Two electrons in CH₆¹⁰⁺, with neighbouring nuclei 0.4 bohr apart

Nuclei of charges 6, 1, 1, 1, 1, 1 and 1 are fixed with the last six 0.4 bohr from the first, along ±x, ±y and ±z. In atomic units and in the continuum, an electron has h = −∇²/2 − Σ Zₖ/rₖ. Bound the lowest level E of H = h₁ + h₂ + 1/r₁₂.

Final and intermediate bounds are rounded outwards (lower ones down, upper ones up). Gaps come from the printed bounds.

1. The united atom. Sharing the kinetic energy and the repulsion as 1/2, 1/12, 1/12, 1/12, 1/12, 1/12, 1/12 makes H an average of ions of charge 12. Their bare ground state has ⟨r₁₂⟩ = 35/192, so Bazley's projection gives E ≥ −144 + min(192/35, 54) = −4848/35 ≥ −138.52.

2. The two lowest levels e₁ and e₂ of h. With K = (κ² − ∇²)/2, each 1/rₖ is K/κ on e^(−κrₖ) and at most K/(2κ) on its K-orthogonal complement (Coulomb Sturmians). In K's inner product their normalized overlap is S = (1 + κd)e^(−κd) at distance d. So h's nth level is at least −κ²/2 if Σ Zₖ + λₙ ≤ 2κ, where λₙ is the nth largest eigenvalue of SₖₗZₗ.
At κ = 9.06, S is at most 0.1234 (d = 0.4), 0.0365 (d = 0.4√2) and 0.0059 (d = 0.8), and λ₁ is at most the largest row sum with the weights 1, 0.15, 0.15, 0.15, 0.15, 0.15, 0.15:
nucleus 1: 6 + 0.9·0.1234 ≤ 6.112
nuclei 2, 3, 4, 5, 6 and 7: 1 + (6·0.1234 + 0.6·0.0365 + 0.15·0.0059)/0.15 ≤ 6.088
As 12 + 6.112 ≤ 2·9.06, e₁ ≥ −9.06²/2 ≥ −41.05.
At κ = 6.73, S, rounded up by less than 0.001, is 0.251, 0.107 and 0.030, and by interlacing λ₂ is at most the largest absolute row sum after removing nucleus 1:
nuclei 2, 3, 4, 5, 6 and 7: 1 + 4·0.107 + 0.030 = 1.458
As 12 + 1.458 ≤ 2·6.73, e₂ ≥ −22.65. Without repulsion, E ≥ −2·41.05 = −82.1.

3. Projecting on the unknown orbital. With Δ = e₂ − e₁, the dipole sum rule limits each coordinate's variance in h's ground state to 1/(2Δ), so ⟨r₁₂⟩ ≤ √(3/Δ) for two electrons in it. Bazley's bound 2e₁ + min(√(Δ/3), Δ) rises with both levels, so their lower bounds may stand in.
E ≥ −2·41.05 + min(√(18.4/3), 18.4) ≥ −79.63.

4. A trial state. Put both electrons in e^(−s) at nucleus 1, with s = 6r. Its kinetic energy is (1/2)·6², its self-repulsion is (5/8)·6, and its potential is 6·v(s), with v = 1/s − (1/s + 1)e^(−2s).
Charge 6 at the centre: v = 1.
Charge 6 at distance 0.4: s = 2.4 and v ≥ 0.40500.
So E ≤ 6² − 12·(6 + 6·0.40500) + (5/8)·6 = −61.41.

Result: −79.63 ≤ E ≤ −61.41. Relative to the trial state's total binding, 61.41, the gaps are 126% (united atom), 33.7% (no repulsion) and 29.7% (sum rule). A Gaussian basis gives e₁ ≈ −32.67 and e₂ ≈ −14.93 (uncertified), with which step 3 would give −62.91.

Second case. Nuclei of charges 6, 1, 1, 1, 1, 1 and 1 are fixed with the last six 0.6 bohr from the first, along ±x, ±y and ±z.

1. The united atom. As in the last case.

2. The two lowest levels e₁ and e₂ of h.
At κ = 9.01, S is at most 0.0288 (d = 0.6), 0.0042 (d = 0.6√2) and 0.0003 (d = 1.2), and λ₁ is at most the largest row sum with the weights 1, 0.035, 0.035, 0.035, 0.035, 0.035, 0.035:
nucleus 1: 6 + 0.21·0.0288 ≤ 6.007
nuclei 2, 3, 4, 5, 6 and 7: 1 + (6·0.0288 + 0.14·0.0042 + 0.035·0.0003)/0.035 ≤ 5.955
As 12 + 6.007 ≤ 2·9.01, e₁ ≥ −9.01²/2 ≥ −40.60.
At κ = 6.56, S, rounded up by less than 0.001, is 0.097, 0.026 and 0.004, and by interlacing λ₂ is at most the largest absolute row sum after removing nucleus 1:
nuclei 2, 3, 4, 5, 6 and 7: 1 + 4·0.026 + 0.004 = 1.108
As 12 + 1.108 ≤ 2·6.56, e₂ ≥ −21.52. Without repulsion, E ≥ −2·40.60 = −81.2.

3. Projecting on the unknown orbital.
E ≥ −2·40.60 + min(√(19.08/3), 19.08) ≥ −78.68.

4. A trial state. Put both electrons in e^(−s) at nucleus 1, with s = 5.7r. Its kinetic energy is (1/2)·5.7², its self-repulsion is (5/8)·5.7, and its potential is 5.7·v(s), with v = 1/s − (1/s + 1)e^(−2s).
Charge 6 at the centre: v = 1.
Charge 6 at distance 0.6: s = 3.42 and v ≥ 0.29101.
So E ≤ 5.7² − 11.4·(6 + 6·0.29101) + (5/8)·5.7 ≤ −52.25.

Result: −78.68 ≤ E ≤ −52.25. Relative to the trial state's total binding, 52.25, the gaps are 165% (united atom), 55.4% (no repulsion) and 50.6% (sum rule). A Gaussian basis gives e₁ ≈ −27.97 and e₂ ≈ −12.95 (uncertified), with which step 3 would give −53.70.

Third case. Nuclei of charges 6, 1, 1, 1, 1, 1 and 1 are fixed with the last six 0.8 bohr from the first, along ±x, ±y and ±z.

1. The united atom. As in the last case.

2. The two lowest levels e₁ and e₂ of h.
At κ = 9.01, S is at most 0.0061 (d = 0.8), 0.0005 (d = 0.8√2) and 0.0001 (d = 1.6), and λ₁ is at most the largest row sum with the weights 1, 0.01, 0.01, 0.01, 0.01, 0.01, 0.01:
nucleus 1: 6 + 0.06·0.0061 ≤ 6.001
nuclei 2, 3, 4, 5, 6 and 7: 1 + (6·0.0061 + 0.04·0.0005 + 0.01·0.0001)/0.01 ≤ 4.663
As 12 + 6.001 ≤ 2·9.01, e₁ ≥ −9.01²/2 ≥ −40.60.
At κ = 6.52, S, rounded up by less than 0.001, is 0.034, 0.006 and 0.001, and by interlacing λ₂ is at most the largest absolute row sum after removing nucleus 1:
nuclei 2, 3, 4, 5, 6 and 7: 1 + 4·0.006 + 0.001 = 1.025
As 12 + 1.025 ≤ 2·6.52, e₂ ≥ −21.26. Without repulsion, E ≥ −2·40.60 = −81.2.

3. Projecting on the unknown orbital.
E ≥ −2·40.60 + min(√(19.34/3), 19.34) ≥ −78.67.

4. A trial state. Put both electrons in e^(−s) at nucleus 1, with s = 5.7r. Its kinetic energy is (1/2)·5.7², its self-repulsion is (5/8)·5.7, and its potential is 5.7·v(s), with v = 1/s − (1/s + 1)e^(−2s).
Charge 6 at the centre: v = 1.
Charge 6 at distance 0.8: s = 4.56 and v ≥ 0.21916.
So E ≤ 5.7² − 11.4·(6 + 6·0.21916) + (5/8)·5.7 ≤ −47.33.

Result: −78.67 ≤ E ≤ −47.33. Relative to the trial state's total binding, 47.33, the gaps are 193% (united atom), 71.6% (no repulsion) and 66.2% (sum rule). A Gaussian basis gives e₁ ≈ −25.50 and e₂ ≈ −11.43 (uncertified), with which step 3 would give −48.83.